Handy–Bessis bounds for the potential −4/r + 0.5r⁴ (three dimensions, ℓ = 2)

A particle in three dimensions has H = p² + V(r), with V = −4/r + 0.5r⁴ and ħ = 2m = 1. Its angular momentum is ℓ = 2. Bound the lowest level of this sector, E₀.

Bounds, including derived ones, are rounded outwards (lower ones down, upper ones up). Widths come from the printed numbers.

The reduced radial function u obeys −u″ + Uu = Eu, with U = 6r⁻² − 4r⁻¹ + 0.5r⁴, and vanishes at the origin like r³. The lowest state has no node, so μₜ = ∫rᵗ Gu dr, with G = r³, are the moments of a positive measure. For a test function Gh, (H − E)Gh = GR with
  R = −h″ − 6r⁻¹h′ + (0.5r⁴ − 4r⁻¹ − E)h.
At E = E₀, ∫GRu dr = 0. Taking h = rᵗ gives
  0.5μₜ₊₄ − Eμₜ − 4μₜ₋₁ − t(t + 5)μₜ₋₂ = 0
With μ₀ = 1, in terms of E, μ₁, μ₋₁, μ₂ and μ₃,
  μ₄ = 2E + 8μ₋₁
  μ₅ = 8 + 2Eμ₁ + 12μ₋₁
  μ₆ = 28 + 8μ₁ + 2Eμ₂
  μ₇ = 48μ₁ + 8μ₂ + 2Eμ₃

Their Hankel matrix must be positive, also when weighted by r⁻¹. For instance,
  μ₂μ₄ − μ₃² = 2Eμ₂ + 8μ₂μ₋₁ − μ₃² ≥ 0
  μ₃μ₅ − μ₄² = −4E² + 8μ₃ − 32Eμ₋₁ + 2Eμ₁μ₃ + 12μ₃μ₋₁ − 64μ₋₁² ≥ 0
Where that fails, some h has R > 0, which the integral above forbids at E₀. At E = 3,
  h = r² − 4.6r + 5.6
  h′ = 2r − 4.6
  h″ = 2
  R = 0.5r⁶ − 2.3r⁵ + 2.8r⁴ − 3r² + 9.8r − 12.4 + 5.2r⁻¹
R is positive for r > 0, with minimum 0.51 at r ≈ 0.871. As h > 0 too, the local energy E + R/h exceeds E, and E₀ > 3 (Barta).
At E = 9,
  h = r⁴ − 6r³ + 6r² + 20r − 32.4
  h′ = 4r³ − 18r² + 12r + 20
  h″ = 12r² − 36r + 12
  R = 0.5r⁸ − 3r⁷ + 3r⁶ + 10r⁵ − 25.2r⁴ + 50r³ − 66r² − 60r + 127.6 + 9.6r⁻¹
R is positive for r > 0, with minimum 0.37 at r ≈ 1.86. Here h changes sign at r ≈ 2.12. Kept only where h < 0, so that hR < 0, the test function is a trial state of energy below E, so E₀ < 9.
The table has the best bounds found as more moments are used, each with an exactly checked h. Diagonalization guides the search for E. The interval's width is relative to the first excitation energy in this sector, E₁ − E₀ ≈ 7.71.

moments up to | matrix size | E₀ | width | seconds
r⁴ | 3 | none | — | 0.02
r⁶ | 4 | ≥ 3.5 | — | 0.03
r⁸ | 5 | [5.00, 7.8] | 0.36 | 0.04
r¹⁰ | 6 | [5.31, 5.57] | 0.034 | 0.04
r¹² | 7 | [5.473, 5.527] | 0.0070 | 0.05
r¹⁴ | 8 | [5.477, 5.4878] | 0.0014 | 0.07
r¹⁶ | 9 | [5.48545, 5.4876] | 2.8×10⁻⁴ | 0.08
r²⁰ | 11 | [5.485773, 5.48585] | 1.0×10⁻⁵ | 0.1
r²⁴ | 13 | [5.4857854, 5.4857878] | 3.1×10⁻⁷ | 0.2

With moments up to r¹⁰: without the matrix weighted by r⁻¹, only E₀ ≥ 5.22 is found. Any positive factor may multiply both the measure and the test function, which changes the recursion. With moments up to r¹⁰, and factors scaled to the diagonalized state's size:

factor | E₀ | width
exp(−r) | [5.443, 5.70] | 0.033
exp(−3r) | [5.39, 5.64] | 0.032
exp(−7r) | [5.30, 7.1] | 0.23
exp(−0.4r²) | [5.466, 5.511] | 0.0058
exp(−r²) | [5.480, 5.495] | 0.0019
exp(−2r²) | [−22.5, 6.2] | 3.7

With the factor exp(−r²),
  R = −h″ + (4r − 6r⁻¹)h′ + (0.5r⁴ − 4r² + 14 − 4r⁻¹ − E)h
  0.5μₜ₊₄ − 4μₜ₊₂ + [2(2t + 7) − E]μₜ − 4μₜ₋₁ − t(t + 5)μₜ₋₂ = 0
At E = 5.37,
  h = r⁴ − 10r³ + 40r² − 42r + 62
  h′ = 4r³ − 30r² + 80r − 42
  h″ = 12r² − 60r + 80
  R = 0.5r⁸ − 5r⁷ + 16r⁶ + 19r⁵ − 104.37r⁴ − 42.3r³ + 421.2r² − 450.46r + 143.06 + 4r⁻¹
R is positive for r > 0, with minimum 0.45 at r ≈ 1.54. Also h > 0, so E₀ > 5.37.
At E = 5.51,
  h = r⁴ − 3r³ − 0.35r² + 2.8r − 12.9
  h′ = 4r³ − 9r² − 0.7r + 2.8
  h″ = 12r² − 18r − 0.7
  R = 0.5r⁸ − 1.5r⁷ − 4.175r⁶ + 13.4r⁵ + 19.44r⁴ − 76.67r³ + 21.8285r² + 108.372r − 115.821 + 34.8r⁻¹
R is positive for r > 0, with minimum 0.038 at r ≈ 1.39. Here h changes sign at r ≈ 3.22, so E₀ < 5.51.

moments up to | E₀ with this factor | width | seconds
r⁴ | none | — | 0.02
r⁶ | [4.8, 6.5] | 0.22 | 0.03
r⁸ | [5.40, 5.504] | 0.013 | 0.04
r¹⁰ | [5.480, 5.495] | 0.0019 | 0.05
r¹² | [5.48539, 5.4871] | 2.2×10⁻⁴ | 0.06
r¹⁴ | [5.48563, 5.485802] | 2.2×10⁻⁵ | 0.07
r¹⁶ | [5.485780, 5.485801] | 2.7×10⁻⁶ | 0.09
r²⁰ | [5.48578578, 5.48578603] | 3.2×10⁻⁸ | 0.1

Perturbation theory about the Coulomb potential −18/r, whose lowest state is r³ exp(−3r), multiplies that state by 1 + h₁ + h₂ + …, with
  h₁ = (1680r − 100r² − 50r³ − 25r⁴ − 12r⁵)/720
  h₂ = (498976100r² − 70148750r³ − 28312375r⁴ − 11155620r⁵ − 4119780r⁶ + 1575900r⁷ + 505575r⁸ + 138600r⁹ + 27216r¹⁰)/195955200
Its partial sums, of the terms as rounded, compare with the best bounds on E₀ as follows.

order | energy term | sum | (sum − nearer bound)/(E₁ − E₀)
0 and 1 | 125/18 ≈ 6.94 | 6.94 | 0.19
2 | ≈ −2.98 | 3.96 | −0.20
3 | ≈ 9.79 | 13.75 | 1.1
4 | ≈ −176.93 | −163.18 | −22

Let E* be the lowest level for ℓ = 3. With test functions r⁴ exp(−r²) h,
  R = −h″ + (4r − 8r⁻¹)h′ + (0.5r⁴ − 4r² + 18 − 4r⁻¹ − E)h
  0.5μₜ₊₄ − 4μₜ₊₂ + [2(2t + 9) − E]μₜ − 4μₜ₋₁ − t(t + 7)μₜ₋₂ = 0
  μ₄ = −36 + 2E + 8μ₋₁ + 8μ₂
  μ₅ = 8 − 44μ₁ + 2Eμ₁ + 16μ₋₁ + 8μ₃
  μ₆ = −252 + 16E + 8μ₁ + 64μ₋₁ + 12μ₂ + 2Eμ₂
At E = 8.95,
  h = r⁴ − 10r³ + 33r² − 34r + 38
  h′ = 4r³ − 30r² + 66r − 34
  h″ = 12r² − 60r + 66
  R = 0.5r⁸ − 5r⁷ + 12.5r⁶ + 23r⁵ − 87.95r⁴ − 78.5r³ + 406.65r² − 275.7r − 114.1 + 120r⁻¹
R is positive for r > 0, with minimum 0.77 at r ≈ 1.69. Also h > 0, so E* > 8.95.
At E = 9.12,
  h = r⁴ − 3r³ + 0.36r² + 1.35r − 11.9
  h′ = 4r³ − 9r² + 0.72r + 1.35
  h″ = 12r² − 18r + 0.72
  R = 0.5r⁸ − 1.5r⁷ − 3.82r⁶ + 12.675r⁵ + 17.49r⁴ − 72.04r³ + 21.6768r² + 105.948r − 117.552 + 36.8r⁻¹
R is positive for r > 0, with minimum 0.0084 at r ≈ 1.50. Here h changes sign at r ≈ 3.13, so E* < 9.12.
Moments up to r²⁰ put E* in [9.10439775, 9.10439802], and E* − E₀ in [3.61861172, 3.61861224].